Metropolis dynamics of the Lifson–Roig helix–coil model

Each residue of an infinite chain is coil (c) or helical (h). A configuration's weight has a factor 3/2 for each h between two h's and 1/3 for each h that is next to a c. Each site flips at the rate min(1, new weight/old weight). Bound the generator's gap Δ in equilibrium.

All bounds are rounded outwards (lower ones down, upper ones up), and the certificate's g − Σa is rounded down. The percentage width comes from the printed bounds, as does the percentage after “at least”, which is rounded down.

Minus the generator is H = Σhᵢ, where hᵢ flips site i (the dot), and is a projector times the sum g of its two rates:
context | c → h | h → c | g
cc·cc cc·ch cc·hc ch·cc ch·ch hc·cc hc·ch hc·hc | 1/3 | 1 | 4/3
cc·hh ch·hc hc·hh hh·cc hh·ch | 1 | 2/3 | 5/3
ch·hh hh·hc | 1 | 4/27 | 31/27
hh·hh | 1 | 8/243 | 251/243

Path coupling gives Δ ≥ κ if a one-site difference between two copies always heals faster, by κ, than it spreads. It spreads to a neighbour at the difference of that neighbour's two flip rates. The worst contexts, one for each net rate:
context | healing rate | spreading rates at offsets −2,−1,1,2 | net
ccch·hhhc | 31/27 | 2/3, 1/3, 154/243, 14/27 | −244/243
ccch·hhcc | 31/27 | 2/3, 1/3, 23/27, 1/3 | −28/27
chhh·hhhc | 251/243 | 14/27, 154/243, 154/243, 14/27 | −103/81
cchh·hhhc | 251/243 | 1/3, 23/27, 154/243, 14/27 | −317/243
cchh·hhcc | 251/243 | 1/3, 23/27, 23/27, 1/3 | −325/243
So it fails.

On 2 free sites (in parentheses) between fixed ones, the slowest blocks of H are
cc(cc,ch,hc,hh)hc (and 3 more with this spectrum): [[2,−1,−1,0], [−3,6,0,−3], [−3,0,6,−3], [0,−2,−2,4]]/3, characteristic polynomial x(x − 2)(9x² − 36x + 26), eigenvalues 0, (6 − √10)/3, 2, (6 + √10)/3
ch(cc,ch,hc,hh)hc: [[18,−9,−9,0], [−27,54,0,−27], [−27,0,54,−27], [0,−4,−4,8]]/27, characteristic polynomial x(x − 2)(81x² − 240x + 94), eigenvalues 0, (40 − √754)/27, 2, (40 + √754)/27
ch(cc,ch,hc,hh)hh (and 1 more with this spectrum): [[324,−243,−81,0], [−162,405,0,−243], [−243,0,486,−243], [0,−36,−8,44]]/243, characteristic polynomial x(2187x³ − 11331x² + 17379x − 7153), eigenvalues 0, 0.658, 1.88, 2.64
hh(cc,ch,hc,hh)hh: [[486,−243,−243,0], [−162,405,0,−243], [−162,0,405,−243], [0,−8,−8,16]]/243, characteristic polynomial x(3x − 5)(729x² − 2721x + 1586), eigenvalues 0, 0.723, 5/3, 3.01

On 3 free sites, the slowest blocks of H are
ch(ccc,cch,chc,chh,hcc,hch,hhc,hhh)hc: [[243,−81,−81,0,−81,0,0,0], [−243,567,0,−243,0,−81,0,0], [−243,0,729,−243,0,0,−243,0], [0,−162,−162,567,0,0,0,−243], [−243,0,0,0,567,−81,−243,0], [0,−243,0,0,−243,729,0,−243], [0,0,−162,0,−162,0,567,−243], [0,0,0,−36,0,−8,−36,80]]/243, eigenvalues 0, 0.417, (7 − √6)/3, 1.68, 2.15, …
ch(ccc,cch,chc,chh,hcc,hch,hhc,hhh)hh (and 1 more with this spectrum): [[405,−243,−81,0,−81,0,0,0], [−162,486,0,−243,0,−81,0,0], [−243,0,729,−243,0,0,−243,0], [0,−162,−36,441,0,0,0,−243], [−243,0,0,0,729,−243,−243,0], [0,−243,0,0,−162,648,0,−243], [0,0,−162,0,−162,0,567,−243], [0,0,0,−36,0,−8,−8,52]]/243, eigenvalues 0, 0.495, 1.41, 1.87, 2.10, …

A short certificate, checked exactly, is M = 0.5{h₁,h₂} + 0.5{h₂,h₃} + {h₁,h₃} + ΣᵢΣ_P aᵢ(P) g(P) Pᵢ ≥ 0, where h = Σg(P) P, with one projector P for each context:
context | g | a₁, a₂, a₃ | g − Σa
cc·cc | 4/3 | 0, 1.2, −0.03 | 0.163
cc·ch | 4/3 | 0, 1.23, −0.06 | 0.163
cc·hc | 4/3 | 0.95, −0.2, 0.42 | 0.163
cc·hh | 5/3 | 0.55, 0.6, 0.35 | 0.166
ch·cc | 4/3 | 0.4, −0.2, 0.97 | 0.163
ch·ch | 4/3 | 0.25, −0.1, 1.02 | 0.163
ch·hc | 5/3 | 0.88, −0.25, 0.87 | 0.166
ch·hh | 31/27 | 0.45, 0.13, 0.4 | 0.168
hc·cc | 4/3 | −0.1, 1.2, 0.07 | 0.163
hc·ch | 4/3 | 0.05, 1.05, 0.07 | 0.163
hc·hc | 4/3 | 1, −0.1, 0.27 | 0.163
hc·hh | 5/3 | 0.55, 0.65, 0.3 | 0.166
hh·cc | 5/3 | 0.35, 0.6, 0.55 | 0.166
hh·ch | 5/3 | 0.3, 0.65, 0.55 | 0.166
hh·hc | 31/27 | 0.4, 0.13, 0.45 | 0.168
hh·hh | 251/243 | 0.3, 0.25, 0.32 | 0.162
The anticommutators have total weight 1 at each distance up to 2, as in H², and farther terms commute and have products ≥ 0. So the translates of M add up to at most H² − 0.162H, and Δ ≥ 0.162.

The transfer matrix on cc, ch, hc, hh is [[6,6,0,0], [0,0,2,2], [6,6,0,0], [0,0,2,9]]/6. From x(18x³ − 45x² + 21x + 7) = 0 its top eigenvalue is 1.650, with left vector (1, 1, 0.6502, 2.219) and right (1, 0.6502, 1, 2.219). Unrounded, these give P(ccc) = 0.0839, P(cch) = 0.0545, P(chc) = 0.0280, P(chh) = 0.0620, P(hcc) = 0.0545, P(hch) = 0.0355, P(hhc) = 0.0620, P(hhh) = 0.620, which add up to 1 before rounding.

Upper bounds. A test function Σₓe^(ikx)uₓ gives Δ ≤ f/S, its Dirichlet form over its variance, per site. Below, [w] is 1 where the string w occurs and 0 elsewhere. For u = [hh] at k = 0, f sums probability × rate × |change|² over one direction of each move that contributes: c(h→c)hc 0.00565 × 1 × 1; c(h→c)hh 0.0564 × 2/3 × 1; ch(h→c)c 0.00565 × 1 × 1; ch(h→c)hc 0.00513 × 2/3 × 4; ch(h→c)hh 0.0513 × 4/27 × 4; hh(h→c)c 0.0564 × 2/3 × 1; hh(h→c)hc 0.0513 × 4/27 × 4; hh(h→c)hh 0.512 × 8/243 × 4. S is the Fourier sum of the covariances at all distances, and both come from unrounded values. The best few distinct bounds from each length of string, with k the best multiple of π/2 or π/3 for each u:
u | mean | covariance at distance 0, 1, … | k | S | f | Δ ≤
[c] | 0.228 | 0.176, 0.0862, 0.0597 | 0 | 0.686 | 0.150 | 0.219
[cc] | 0.138 | 0.119, 0.0647, 0.0317 | 0 | 0.4357 | 0.1983 | 0.456
[hh] | 0.682 | 0.217, 0.155, 0.0986 | 0 | 1.09 | 0.228 | 0.210
[ccc] | 0.0839 | 0.0768, 0.0438, 0.0238 | 0 | 0.28065 | 0.20256 | 0.722
[hhh] | 0.620 | 0.236, 0.179, 0.128 | 0 | 1.315 | 0.2910 | 0.222
[hhhh] | 0.563 | 0.246, 0.195, 0.148, 0.106 | 0 | 1.527 | 0.3734 | 0.245
Optimizing u on 3, 4, 5, 7, 9 sites (4, 8, 16, 64, 256 parameters, 0.4 s) gives Δ ≤ 0.1970, 0.1964, 0.1962, 0.1961, 0.1960 at k = 0.

Lower bounds. Let εₘ be the least nonzero level of m consecutive terms with the worst fixed boundary. Terms more than 2 apart commute, so their products are ≥ 0, and ‖h‖ ≤ 5/3. Squaring the block and adding its translates, as Knabe did, then gives Δ ≥ (mεₘ − 2² × 5/3)/(m − 2), which no length below makes positive. More flexibly, a semidefinite program makes Σᵢⱼhᵢhⱼ/(m − |i − j|) − γΣhᵢ/m + Y⊗1 − 1⊗Y ≥ 0 on the block, where Y acts on the excited states of m − 1 terms, within each class of strings that they connect. Over all translates Y cancels and only distant products are missing, so H² ≥ γH and Δ ≥ γ.
m | largest matrix | εₘ ≥ | that boundary | unknowns in Y | γ | seconds
3 | 8 | 0.4168 | ch…hc | 96 | 0.178 | 0.07
4 | 16 | 0.3475 | ch…hc | 448 | 0.1859 | 0.1
5 | 32 | 0.3107 | ch…hc | 1920 | 0.1903 | 2
6 | 64 | 0.2864 | ch…hc | – | not run | 0.02
7 | 128 | 0.2694 | ch…hc | – | not run | 0.1
8 | 256 | 0.2570 | ch…hc | – | not run | 0.4

What mattered at m = 5. Each version of that inequality is limited by a worst block state (uncertified), whose products at distance 0, 1, … add up to about the best γ, in units of its energy. With Y = 0 it has 15.6, 21.0, 26.8, 21.0, 15.6% of its energy on successive terms, whereas Y forces equal shares.
version | % of its energy in the leading contexts | products by distance | γ
Y = 0 | hh·hh: 16, ch·hh: 15, hh·hc: 15, hc·hh: 10, the rest: 44 | 1.362, −1.009, −0.404, 0.003, 0.001 | none
no products beyond distance 2 | cc·hh: 16, hh·cc: 16, hh·hh: 15, ch·hh: 11, the rest: 42 | 1.413, −0.879, −0.353 | 0.181
full | hh·hh: 22.0, cc·hh: 14.6, hh·cc: 14.6, ch·hh: 10.0, the rest: 38.8 | 1.389, −0.885, −0.318, 0.003, 0.001 | 0.1903

So 0.1903 ≤ Δ ≤ 0.1960, a width of 2.9% of the upper bound. The level ε₈ exceeds Δ by at least 31%.